⁸⁶Kr in the f5/2–p3/2–p1/2–g9/2 shell model with a Gaussian force, spin 2

⁸⁶Kr is modelled as eight protons outside an inert ⁷⁸Ni core, in the finite basis of the orbits 0f5/2, 1p3/2, 1p1/2 and 0g9/2 at ε = 0, 1.1, 2.5 and 4 MeV. They interact only through the force v exp(−r₁₂²/b²), for oscillator orbitals of length b, with v = −24 MeV in spin singlets and −6 MeV in triplets. Bound E, the lowest of the 1,921 levels with spin I = 2 and either parity.

Bounds are rounded outwards (lower ones down, upper ones up). Gaps come from the printed numbers, and each set of other percentages is rounded to sum to 100%, counting any unlisted rest.

Some diagonal elements of the interaction V, in MeV:
f5/2–f5/2, J = 0, 2, 4: −1.44, −0.64, −0.32
f5/2–p3/2, J = 1…4: −0.30, −0.35, −0.23, −0.78
f5/2–p1/2, J = 2, 3: −0.69, −0.25
p3/2–p3/2, J = 0, 2: −1.55, −0.61
p3/2–p1/2, J = 1, 2: −0.22, −1.01
p1/2–p1/2, J = 0: −0.88
Between J = 0 pairs in f5/2, p3/2, p1/2, g9/2, V ≈ [−1.44, −0.44, −0.35, −0.92; −0.44, −1.55, −0.94, −0.57; −0.35, −0.94, −0.88, −0.36; −0.92, −0.57, −0.36, −1.52].

Average over all determinants of (f5/2)⁶ (p3/2)². Pair counts times means of the unrounded V are 15·(−0.5026) for f5/2–f5/2, 12·(−0.4681) for f5/2–p3/2 and 1·(−0.7676) for p3/2–p3/2. With Σε = 2.2, this centroid, taken without regard to spin, is −11.72.

H is the sum over 28 pairs of V + (ε₁ + ε₂)/7, whose lowest eigenvalues are at least −2.714 (J = 0⁺), −1.430 (J = 2⁺), −1.097 (J = 0⁺) and −0.753 (J = 4⁺). So E ≥ 28·(−2.714) ≥ −76.00. By Yang's bound one pair state holds at most 8·16/(2·22) = 32/11 pairs, so filling the multiplets gives E ≥ (32/11)·(−2.714) + (160/11)·(−1.430) + (32/11)·(−1.097) + (84/11)·(−0.753) ≥ −37.64.

Minimizing ⟨H⟩ over two-body density matrices that obey necessary conditions gives a lower bound. Coupled to good angular momentum, the matrix has 65 entries, with ⟨I²⟩ = 6 (which fixes the spin only on average). D, Q and G require ⟨O†O⟩ ≥ 0 for O = aa, a†a† and a†a, and T1 and T2 require ⟨O†O + OO†⟩ ≥ 0 for a†a†a† and a†a†a, in blocks labelled by the rank and parity of O. Where a row's optimum clearly violates a block not yet imposed, one is named.
conditions | blocks, largest size | E ≥ | gap | violated eigenvalue | time
D | 13, 6 | −57.27 | 1411% | G(1⁺): −4.1 | 30 ms
DQ | 26, 6 | −56.19 | 1377% | G(1⁺): −3.0 | 50 ms
DG | 29, 9 | −13.64 | 43% | Q(2⁺): −0.23 | 80 ms
DQG | 42, 9 | −13.48 | 38% | T2(1/2⁻): −0.028 | 90 ms
+T1 | 63, 16 | −13.45 | 37% | T2(1/2⁻): −0.020 | 0.2 s
+T2 | 88, 50 | −13.28 | 32% | – | 1 s
From above, diagonalization in the better parity sector (11,411 states, 0.8 s) gives −12.27. So −13.28 ≤ E ≤ −12.27 MeV, with the lower bound from the +T2 row, whose own certificate isn't printed. Gaps to that upper bound are shares of 3.19 MeV, the depth of V's lowest eigenvalue.

In the trial state, the DQG certificate's squares make up its gap of 1.21 MeV (G 85%, Q 10%, D 5%). Of its 16 G blocks, these matter most. Listed, from unrounded values, are the lowest eigenvalue at the DQ optimum, the MeV lost if the block is dropped, its squares' value in the trial state, and the main transitions in its leading square.
block | eigenvalue | loss | value | transitions
(1⁺) | −3.00 | 3.4 | 0.33 | 23% p3/2→p3/2, 19% f5/2→f5/2, 18% p1/2→p3/2
(2⁻) | −1.56 | 0.39 | 0.03 | 98% g9/2→f5/2
(3⁺) | −3.00 | 0.22 | 0.21 | 89% g9/2→g9/2, 6% f5/2→f5/2
(3⁻) | −1.06 | 0.13 | 0.05 | 60% g9/2→f5/2, 37% g9/2→p3/2
(2⁺) | −3.00 | 0.083 | 0.29 | 40% p1/2→f5/2, 28% p1/2→p3/2, 21% p3/2→f5/2
(4⁻) | −0.97 | 0.075 | 0.07 | 43% g9/2→p1/2, 30% g9/2→f5/2, 22% g9/2→p3/2
(5⁻) | −0.97 | 0.013 | 0.02 | 65% g9/2→f5/2, 18% g9/2→p3/2, 14% g9/2→p1/2

The orbits' occupations (uncertified), and the number of pairs in the fullest J = 0 state:
optimum | f5/2 | p3/2 | p1/2 | g9/2 | pairs
DQ | 3.00 | 2.00 | 1.00 | 2.00 | 18.89
DQG | 5.14 | 2.45 | 0.22 | 0.19 | 1.58
+T1 | 5.23 | 2.37 | 0.22 | 0.18 | 1.58
+T2 | 5.27 | 2.34 | 0.22 | 0.17 | 1.58
diagonalization | 5.56 | 2.10 | 0.28 | 0.07 | 0.94

With ⟨H⟩ ≤ −12.27 added, the last rung proves that the lowest state has, on average, 3.56 to 6.00 nucleons in f5/2, 1.16 to 3.90 in p3/2, 0.00 to 1.20 in p1/2 and 0.00 to 0.84 in g9/2.